Sharing out the kinetic energy in H₆⁵⁺ as a piece of the face-centred cubic lattice

Nuclei 1–6, each of charge 1, are fixed at (0,1,0), (0,1,2), (1,0,0), (1,1,1), (2,0,1) and (2,2,1), in units of 2.5/√2. An electron in ℝ³, at distances r₁, …, r₆ from them, has H = −½Δ − 1/r₁ − … − 1/r₆ in atomic units. How well do fragments of fewer than 6 nuclei bound its ground energy E from below?

Bounds are rounded outwards (lower ones down, upper ones up). Gaps, and the percentages of them closed, come from the printed bounds.

The point group C₂ makes the sites within {1,5} and {2,6} equivalent. The distances are
site | to 1 | to 2 | to 3 | to 4 | to 5 | to 6
1 | 0 | 3.54 | 2.5 | 2.5 | 4.33 | 4.33
2 | 3.54 | 0 | 4.33 | 2.5 | 4.33 | 4.33
3 | 2.5 | 4.33 | 0 | 2.5 | 2.5 | 4.33
4 | 2.5 | 2.5 | 2.5 | 0 | 2.5 | 2.5

If H is an average of Hamiltonians with charges on fewer sites, E is at least the average of their ground energies, since H's ground state is a trial state for each of these fragments. If each fragment's weight is shared among its images under C₂, it's enough to match the total charges 2 on {1,5}, 2 on {2,6}, 1 on {3} and 1 on {4}. Single atoms do best with charge 6 each and the weights 1/3, 1/3, 1/6 and 1/6, which gives E ≥ −18. For more sites, a search with linear programs picks weights, and charges in steps of 0.5. Beyond pairs it skips some sets of sites, favouring the most spread out. Pairs are certified in spheroidal coordinates, larger fragments by Birman–Schwinger.

With nearest-neighbour pairs:
−½Δ − 4/r₁ − 2/r₃ (sites 2.5 apart) ≥ −8.801, weight 1/2
−½Δ − 4/r₂ − 2/r₄ (sites 2.5 apart) ≥ −8.801, weight 1/2
The charges add up: (1/2)(4) = 2 on {1,5}; (1/2)(4) = 2 on {2,6}; (1/2)(2) = 1 on {3}; (1/2)(2) = 1 on {4}. So E ≥ −(1/2)(8.801) − (1/2)(8.801) ≥ −8.801.

With all pairs:
−½Δ − 3/r₁ − 3/r₆ (sites 4.33 apart) ≥ −5.194, weight 2/3
−½Δ − 3/r₃ − 3/r₄ (sites 2.5 apart) ≥ −5.735, weight 1/3
The charges add up: (2/3)(3) = 2 on {1,5}; (2/3)(3) = 2 on {2,6}; (1/3)(3) = 1 on {3}; (1/3)(3) = 1 on {4}. So E ≥ −(2/3)(5.194) − (1/3)(5.735) ≥ −5.375.

With triples:
−½Δ − 2/r₁ − 2/r₄ − 2/r₅ (sites 2.5, 4.33, 2.5 apart) ≥ −3.650, weight 1/2
−½Δ − 2/r₂ − 2/r₃ − 2/r₆ (sites 4.33, 4.33, 4.33 apart) ≥ −2.962, weight 1/2
The charges add up: (1/2)(4) = 2 on {1,5}; (1/2)(4) = 2 on {2,6}; (1/2)(2) = 1 on {3}; (1/2)(2) = 1 on {4}. So E ≥ −(1/2)(3.650) − (1/2)(2.962) ≥ −3.306.

With quadruples:
−½Δ − 1.5/r₁ − 1.5/r₂ − 1.5/r₃ − 1.5/r₅ (sites 3.54, 2.5, 4.33, 4.33, 4.33, 2.5 apart) ≥ −2.786, weight 1/3
−½Δ − 1.5/r₁ − 1.5/r₂ − 1.5/r₄ − 1.5/r₅ (sites 3.54, 2.5, 4.33, 2.5, 4.33, 2.5 apart) ≥ −2.986, weight 1/3
−½Δ − 1.5/r₂ − 1.5/r₃ − 1.5/r₄ − 1.5/r₆ (sites 4.33, 2.5, 4.33, 2.5, 4.33, 2.5 apart) ≥ −2.957, weight 1/3
The charges add up: (1/3)(3) + (1/3)(3) = 2 on {1,5}; (1/3)(1.5) + (1/3)(1.5) + (1/3)(3) = 2 on {2,6}; (1/3)(1.5) + (1/3)(1.5) = 1 on {3}; (1/3)(1.5) + (1/3)(1.5) = 1 on {4}. So E ≥ −(1/3)(2.786) − (1/3)(2.986) − (1/3)(2.957) ≥ −2.910.

All 6 nuclei together, with 10 Sturmian shells each, give −2.545 ≤ E ≤ −2.534 in 1.3 s. Gaps are measured from −2.534.
fragments | site sets tried | lower | gap/(−E) | previous gap closed | added time
atoms | 4 | −18 | 610% | – | –
nearest-neighbour pairs | 4 | −8.801 | 247% | 59% | 0.2 s
all pairs | 9 | −5.375 | 112% | 55% | 0.2 s
triples | 10 | −3.306 | 30% | 73% | 4.8 s
quadruples | 6 | −2.910 | 15% | 51% | 15 s

By weight, the chosen pairs are 3.72 apart, against 3.37 over all 15 pairs. Searching again without one pair and its equivalents takes −5.375 to −5.375 for {1,6} and −5.375 for {3,4}. The pair bound lets each fragment choose its own state, with these uncertified moments:
state | ⟨−½Δ⟩ | ⟨1/r⟩ at 1,5 | ⟨1/r⟩ at 2,6 | ⟨1/r⟩ at 3 | ⟨1/r⟩ at 4
{1,6}, charges 3, 3 | 4.50 | 1.61 | 1.61 | – | –
{3,4}, charges 3, 3 | 4.33 | – | – | 1.68 | 1.68
all 6 | 0.56 | 0.451 | 0.361 | 0.527 | 0.950
On average they pay 4.44 of kinetic energy for 9.82 of attraction, where the real state pays 0.56 for 3.1.

The nuclei repel by at least 4.751, so the −3.306 from triples, unlike the atoms' bound, puts this geometry above −0.5, the energy of hydrogen and 5 distant bare nuclei.